Exactly solvable pieces for the spin-1/2 Heisenberg model on the Union Jack lattice, J = (1/2, 1)

Spins 1/2 sit on the infinite Union Jack lattice (the dual of the tiling 4.8²). Its 2D cell has two sites (A, B), and A(1,0) is A shifted by (1,0) cells. Each cell's six bonds form two symmetry classes:
class 1, J₁ = 1/2: A–A(1,0), A–A(0,1) (making a connected net)
class 2, J₂ = 1: A–B, A–B(1,0), A–B(0,−1), A–B(1,−1) (making a connected net)
H = Σ J Sᵢ·Sⱼ counts each bond once, with ħ = 1. Bound the ground-state energy per site, e.

Decimal bounds are rounded outwards (lower ones down, upper ones up). Gaps and percentages come from the printed numbers.

Let cₖ be the mean of ⟨S·S⟩ over class k. The classes have 1 and 2 bonds per site, so e = (1/2)c₁ + 2c₂. An operator inequality on a small piece, averaged over its symmetry copies, constrains c₁ and c₂ in any state. Minimizing e under such constraints gives a lower bound. A piece's sites are numbered as listed, and a sum of spins shares its letter with its quantum number.

Single bonds allow −3/4 ≤ c₁, c₂ ≤ 1/4, so e ≥ −15/8, with the optimum c = (−3/4, −3/4).

Stars.
(a) On the four-arm star {A, B, B(1,0), B(0,−1), B(1,−1)}, K = S₂+S₃+S₄+S₅ and T = S₁+K give S₁·K = (1/2)T(T+1) − (1/2)K(K+1) − 3/8, with minimum −3/2 at (K, T) = (2, 3/2) (next −1 at (1, 1/2), then 0 at (0, 1/2)). Its four bonds of class 2 give 4c₂ ≥ −3/2, which the last optimum's −3 violates.
(b) On the eight-arm star {A, B, A(1,0), A(−1,0), A(0,1), A(0,−1), B(1,0), B(0,−1), B(1,−1)}, K = S₂+…+S₉ and T = S₁+K give S₁·K = (1/2)T(T+1) − (1/2)K(K+1) − 3/8, with minimum −5/2 at (K, T) = (4, 7/2) (next −2 at (3, 5/2), then −3/2 at (2, 3/2)). Its bonds 1–3, 1–4, 1–5, 1–6 (class 1) and 1–2, 1–7, 1–8, 1–9 (class 2) give 4c₁ + 4c₂ ≥ −5/2, which the last optimum's −6 violates.
By (a) and (b), e = (3/8)(4c₂) + (1/8)(4c₁ + 4c₂) ≥ −9/16 − 5/16 = −7/8, now at c = (−1/4, −3/8).

Simplices.
(c) On the triangle {A, B, A(0,1)}, T = S₁+S₂+S₃ gives S₁·S₂ + S₁·S₃ + S₂·S₃ = (1/2)T(T+1) − 9/8, with minimum −3/4 at T = 1/2 (next 3/4 at 3/2). Its bonds 1–3 (class 1) and 1–2, 2–3 (class 2) give c₁ + 2c₂ ≥ −3/4, which the last optimum's −1 violates.
By (a) and (c), e = (1/4)(4c₂) + (1/2)(c₁ + 2c₂) ≥ −3/8 − 3/8 = −3/4, now at c = (0, −3/8).

Complete multipartite pieces.
(d) On the square {A, A(1,0), B(1,0), B(1,−1)} (opposite corners first), K = S₁+S₂, L = S₃+S₄ and T = K+L give K·L = (1/2)T(T+1) − (1/2)L(L+1) − (1/2)K(K+1), with minimum −2 at (K, L, T) = (1, 1, 0) (next −1 at (1, 1, 1)). Its four bonds of class 2 give 4c₂ ≥ −2, which the last optimum's −3/2 satisfies.
They gain nothing, as c = (0, −3/8) still satisfies all 4 inequalities kept for these pieces. The others aren't listed here.

Pieces with weighted inner bonds.
(e) On the bow tie {B, A, A(0,1), A(−1,0), A(−1,1)}, K = S₂+S₃, L = S₄+S₅, M = K+L and T = S₁+M give 2S₁·M + S₄·S₅ + S₂·S₃ = T(T+1) − M(M+1) + (1/2)L(L+1) + (1/2)K(K+1) − 9/4, with minimum −5/2 at (K, L, M, T) = (0, 1, 1, 1/2) and (1, 1, 2, 3/2) (next −3/2 at (0, 0, 0, 1/2) and (1, 1, 1, 1/2)), up to swapping like groups of sites. Its bonds 2–3, 4–5 (class 1) and 1–2, 1–3, 1–4, 1–5 (class 2), counted with their weights, give 2c₁ + 8c₂ ≥ −5/2, which the last optimum's −3 violates.
By (e), e = (1/4)(2c₁ + 8c₂) ≥ −5/8, now at c = (1/4, −3/8).

Trial states give upper bounds.
Put B down and A up in every cell. Then 0 of 2 and 4 of 4 bonds are antiparallel, so c = (1/4, −1/4) and e ≤ −3/8 = −0.375.
On each antiparallel bond, with i up and j down, now apply exp(−2iθ SˣᵢSʸⱼ), and write s = sin θ, u = cos θ. These gates commute, and a partner of spin S shortens a site's mean spin by u^(2S). Summing 2S over a site's partners gives m = 4. With g = uᵐ⁻¹, a gated bond's ⟨S·S⟩ is multiplied by gᵢgⱼ + s(gᵢ + gⱼ), and any other's by u^(2S) for each partner that its ends don't share:
  c₁ = (1/4)u⁴
  c₂ = −(1/4)u⁶ − (1/2)su³
At s = 0.3, c ≈ (0.207025, −0.318605) and e ≤ −0.5336.
Or isolate the braced square {B, B(1,0), A, A(0,1)}, repeated by (1,1) and (1,−1). Rotation-averaged ground states make all other bonds vanish. On {B, B(1,0), A, A(0,1)}, K = S₁+S₂, L = S₃+S₄ and T = K+L give K·L + (1/2)S₃·S₄ = (1/2)T(T+1) − (1/4)L(L+1) − (1/2)K(K+1) − 3/8, with minimum −15/8 at (K, L, T) = (1, 1, 0). So e ≤ (−15/8)/4 = −15/32 = −0.46875.

Each row keeps the pieces above it, except in the last column. Gaps run from the exact fractions above to the −0.5336 of the gated state, relative to its magnitude.
pieces added | inequalities kept for these pieces (the strongest for each left side) | e ≥ | gap | e ≥ from these and single bonds
single bonds | 4 | −1.8750 | 251% | −1.8750
stars | 7 | −0.8750 | 64% | −0.8750
simplices | 1 | −0.7500 | 41% | −0.8750
complete multipartite pieces | 4 | −0.7500 | 41% | −1.0000
pieces with weighted inner bonds | 28 | −0.6250 | 17% | −0.6250
The last column also rests on:
  4c₁ + 4c₂ ≥ −2, from equal weights on the square pyramid {B, A, A(−1,1), A(−1,0), A(0,1)}
  for simplices, e = (1/2)(−c₁) + (c₁ + 2c₂) ≥ −1/8 − 3/4 = −7/8
  for complete multipartite pieces, e = (3/8)(4c₂) + (1/8)(4c₁ + 4c₂) ≥ −3/4 − 1/4 = −1
Of the inequalities kept in all rows together, 34 aren't printed above, as no bound in the table needs them.

So −0.6250 ≤ e ≤ −0.5336. With e ≤ −0.5336, single bonds and the lettered inequalities force c₁ ≥ −0.433; −0.375 ≤ c₂ ≤ −0.158.

Varying J₁ alone also uses:
  4c₁ ≥ −3/2, from equal weights on the four-arm star {A, A(1,0), A(−1,0), A(0,1), A(0,−1)}
  8c₁ + 12c₂ ≥ −4, from weights 2 (1–2, 1–3, 1–4, 1–5, 1–6, 1–7, 1–8, 1–9) and 1 (2–3, 4–5, 6–7, 8–9) on the four-triangle windmill {A, B, A(−1,0), A(1,0), B(1,−1), A(0,1), B(1,0), A(0,−1), B(0,−1)}
The bound is then a broken line:
J₁ | optimal c | e ≥
0 to 1/2 | (1/4, −3/8) | −3/4 + (1/4)J₁
1/2 to 4/3 | (−1/20, −3/10) | −3/5 − (1/20)J₁
4/3 to 2 | (−3/8, −1/12) | −1/6 − (3/8)J₁